Elementary eigenfunctions of NaLi¹³⁺ at E = −2

An electron in ℝ³ has H = −½Δ − 11/r_A − 3/r_B in atomic units, with A and B fixed R apart. In ξ = (r_A+r_B)/R and η = (r_B−r_A)/R, some eigenfunctions are an exponential times a polynomial. At which distances does that happen for axial angular momentum 1 and energy −2? Which levels are these, and what bounds follow at other R?

Bounds are rounded outwards (lower ones down, upper ones up). Slacks come from the printed bounds.

Put p = R and ψ = (x+iy)f(ξ)g(η), with AB along z. Then 2r_Ar_B(H + 2) acts on fg as X + Y, where
X = −(ξ²−1)∂² − 4ξ∂ + p²(ξ²−1) − 14pξ and Y = −(1−η²)∂² + 4η∂ + p²(1−η²) − 8pη,
the last coefficients being R times the charges' sum 14 and difference 8. A solution needs Xf = αf and Yg = −αg. With s = ξ − 1, X acts as follows on the powers of s that multiply e^(−ps):
1 → −10p − 10ps,
s → −4 + (−6p − 4)s − 8ps²,
s² → −12s + (−2p − 10)s² − 6ps³,
s³ → −24s² + (2p − 18)s³ − 4ps⁴,
s⁴ → −40s³ + (6p − 28)s⁴ − 2ps⁵,
s⁵ → −60s⁴ + (10p − 40)s⁵.
So it keeps polynomials of degree 5. In w = −η − 1, −Y has the same form, and keeps those of degree 2:
1 → −4p − 4pw,
w → −4 − 4w − 2pw²,
w² → −12w + (4p − 10)w².

The leading minors of α minus the first tridiagonal matrix begin
α + 10p,
α² + 16pα + 4α + 60p²,
α³ + 18pα² + 14α² + 92p²α + 72pα + 40α + 120p³ − 360p²,
α⁴ + 16pα³ + 32α³ + 56p²α² + 224pα² + 292α² − 64p³α − 1152p²α + 640pα + 720α − 240p⁴ − 5760p³ − 6480p².
The leading minors of α minus the second tridiagonal matrix are
α + 4p,
α² + 4pα + 4α,
α³ + 14α² − 16p²α + 40α − 96p².
Eliminating α, the two determinants share a root, for p ≠ 0, exactly when 30625p¹² − 5332800p¹⁰ + 298721214p⁸ − 5574376720p⁶ + 9810770145p⁴ + 10727834832p² − 3622449600 = 0. That has 5 positive roots. The zeros of f on ξ > 1 and of g on |η| < 1 then say which level it is, by Sturm's theorem, and it is named after its united-atom limit.

p ≈ 0.5272, R₀ in [0.52724, 0.52725], α ≈ −4.31: f ≈ (ξ+0.46)(ξ−2.86)(ξ−5.73)(ξ−9.82)(ξ−15.89)e^(−pξ) has 4 nodes and g ≈ (η+5.71)(η−0.31)e^(pη) has one node, so this is 7dπ.
p ≈ 1.661, R₀ in [1.6614, 1.6615], α ≈ −12.68: f ≈ (ξ+0.80)(ξ+0.30)(ξ−1.66)(ξ−2.89)(ξ−4.78)e^(−pξ) has 3 nodes and g ≈ (η−0.07)(η−0.73)e^(pη) has 2 nodes, so this is 7fπ.
p ≈ 6.076, R₀ in [6.0758, 6.0759], α ≈ 20.76: f ≈ (ξ+0.88)(ξ−1.07)(ξ−1.25)(ξ−1.54)(ξ−2.02)e^(−pξ) has 4 nodes and g ≈ (η+1.42)(η+1.11)e^(pη) has no node, so this is 6pπ.
p ≈ 7.420, R₀ in [7.4197, 7.4198], α ≈ −5.95: f ≈ (ξ+0.93)(ξ+0.75)(ξ−1.08)(ξ−1.27)(ξ−1.63)e^(−pξ) has 3 nodes and g ≈ (η+1.15)(η−0.88)e^(pη) has one node, so this is 6dπ.
p ≈ 8.948, R₀ in [8.9482, 8.9483], α ≈ −40.15: f ≈ (ξ+0.96)(ξ+0.84)(ξ+0.63)(ξ−1.09)(ξ−1.33)e^(−pξ) has 2 nodes and g ≈ (η−0.75)(η−0.93)e^(pη) has 2 nodes, so this is 6fπ.

By the virial theorem the product RE falls along a level as R grows. So (−2)R₀/R is a lower bound at every R < R₀, and an upper bound at every R > R₀. Here it is beside enclosures from long Laguerre and Legendre series with proved tails, the slack being its distance from their nearer end:
level | R | bound | enclosure | slack/(−E)
7dπ | 0.5 | E ≥ −2.109 | [−2.003, −2.002] | 5.3%
7dπ | 0.55 | E ≤ −1.917 | [−1.998, −1.997] | 4.0%
7fπ | 1.5 | E ≥ −2.216 | [−2.018, −2.017] | 9.8%
7fπ | 1.8 | E ≤ −1.846 | [−1.984, −1.983] | 6.9%
6pπ | 6 | E ≥ −2.026 | [−2.003, −2.002] | 1.1%
6pπ | 6.5 | E ≤ −1.869 | [−1.987, −1.986] | 5.9%
6dπ | 7 | E ≥ −2.120 | [−2.015, −2.014] | 5.2%
6dπ | 8 | E ≤ −1.854 | [−1.982, −1.981] | 6.4%
6fπ | 8.5 | E ≥ −2.106 | [−2.016, −2.015] | 4.5%
6fπ | 9.5 | E ≤ −1.883 | [−1.983, −1.982] | 5.0%